A four-state model of the dipole moment μ_z of ozonide, bounded by hand

Ozonide, O₃⁻, lies in the yz plane, with z pointing from O along the bisector of its two equal bonds. It has O–O′ = 1.35 Å and ∠O′OO′ = 116°. Take the Coulomb Hamiltonian Ĥ of 15 electrons (10 more are frozen) in 10 orbitals: 4a₁² 5a₁² 3b₂² 1b₁² 4b₂² 1a₂² 6a₁² 2b₁¹ of Hartree–Fock (ROHF) in aug-cc-pVDZ, and the 2 virtual combinations closest to the STO-3G space. A is the dipole moment μ_z, Σqz over all charges q, about the centre of nuclear charge (in D).

Keep only the ROHF determinant Φ and the normalized parts 3b₂ 1b₁ → 2b₁ 5b₂ of ĤΦ, 1b₁ → 2b₁ of AΦ and 5a₁ 1b₁ → 2b₁ 7a₁ of ĤΦ. In that order, rounding defines a finite model. With rows separated by semicolons, the energy above Φ's, in 0.01 Eh, is
H = [0, 15, 0, 12; 15, 125, 7, 12; 0, 7, 32, 5; 12, 12, 5, 105],
and A = −1.262 + 0.1B, with
B = [0, 0, 17, 0; 0, 18, 23, 0; 17, 23, 7, 16; 0, 0, 16, −9].
Enclose ⟨B⟩ in the lowest eigenvector ψ of H, whose eigenvalue is E₀. Bounds are rounded outwards.

The bounds on s² and 2sΔ, and the second proof's energy U, are rounded up before they are used. Widths and the percentage come from the printed numbers.

Without its first row and column, H has Gershgorin discs that start at 125 − 7 − 12 = 106, 32 − 7 − 5 = 20 and 105 − 12 − 5 = 88. By interlacing, its second eigenvalue is at least β = 20. The discs of B give −49 ≤ B ≤ 63. A trial vector with mean energy U and variance σ² is within an angle of ψ whose sine s obeys s² ≤ σ²/(σ² + (β − U)²). If B has mean b and variance Δ² in it, splitting ψ along and across it gives b − 2sΔ − s²(b + 49) ≤ ⟨B⟩ ≤ b + 2sΔ + s²(63 − b).

Φ itself has U = b = 0, σ² = 15² + 12² = 369 and Δ² = 17² = 289. So s² ≤ 369/(369 + 20²) ≈ 0.480, 2sΔ ≤ 23.6, and ⟨B⟩ lies in [−48, 54].

First-order perturbation theory gives (1, −15/125, 0/32, −12/105), and 20 times that rounds to v = (20, −2, 0, −2). Then v·v = 408, Hv = (−54, 26, −24, 6) and Bv = (0, −36, 262, 18), so U = −1144/408 ≈ −2.80392, σ² = 4204/408 − U² ≈ 2.4419, b = 36/408 ≈ 0.088 and Δ² = 70264/408 − b² ≈ 172.2. So s² ≤ 2.4419/(2.4419 + 22.804²) ≈ 0.00468, 2sΔ ≤ 1.80, and ⟨B⟩ lies in [−2.0, 2.2].

Correcting each entry but the first by its residual over H_ii − U gives (20, −2 − 20.4/127.8, 24/34.8, −2 − 0.4/107.8), and 5 times that rounds to v = (100, −11, 3, −10). Then v·v = 10230, Hv = (−285, 26, −31, 33) and Bv = (51, −129, 1308, 138), so U = −29209/10230 ≈ −2.8552297, σ² = 83951/10230 − U² ≈ 0.054017, b = 9063/10230 ≈ 0.886 and Δ² = 1749150/10230 − b² ≈ 170.2. So s² ≤ 0.054017/(0.054017 + 22.855²) ≈ 0.000104, 2sΔ ≤ 0.267, and ⟨B⟩ lies in [0.61, 1.16].

A second proof needs no gap. If H + λB − L is positive, its mean in ψ gives λ⟨B⟩ ≥ L − E₀ ≥ L − U, with U = −2.8552 from the last v. Each L is just under the lowest eigenvalue of H + λB, found numerically, at the best of 12 round λ of each sign. For λ = 0.02 and L = −2.8377 that matrix is [2.8377, 15, 0.34, 12; 15, 128.1977, 7.46, 12; 0.34, 7.46, 34.9777, 5.32; 12, 12, 5.32, 107.6577]. Eliminating from the last row up, exactly but shown rounded, leaves [1.50013, 13.66243, −0.25299; 13.66243, 126.86013, 6.86701; −0.25299, 6.86701, 34.71481], then [1.49828, 13.71247; 13.71247, 125.50175], and finally 1.49828 − 13.71247²/125.50175 ≈ 4×10⁻⁵. All pivots are positive, so ⟨B⟩ ≥ (−2.8377 + 2.8552)/0.02 = 0.875.

For λ = −0.02 and L = −2.8797 that matrix is [2.8797, 15, −0.34, 12; 15, 127.5197, 6.54, 12; −0.34, 6.54, 34.7397, 4.68; 12, 12, 4.68, 108.0597]. Eliminating from the last row up, exactly but shown rounded, leaves [1.5471, 13.6674, −0.85971; 13.6674, 126.1871, 6.02029; −0.85971, 6.02029, 34.53701], then [1.5257, 13.81726; 13.81726, 125.13768], and finally 1.5257 − 13.81726²/125.13768 ≈ 5×10⁻⁵. All pivots are positive, so ⟨B⟩ ≤ (−2.8797 + 2.8552)/(−0.02) = 1.225.

The second proof's interval is 1.6 times narrower than the first proof's best. Together they put ⟨B⟩ in [0.875, 1.16], and this model's ⟨A⟩ in [−1.1745, −1.146] D. Diagonalization (uncertified) gives E₀ = −2.8567, a second eigenvalue of 31.3 against β = 20, and ⟨B⟩ = 1.050, of whose size the width is 27%. With all ²B₁ states of these orbitals, ⟨A⟩ would be −1.09; the bounds cover neither the truncation nor the rounding.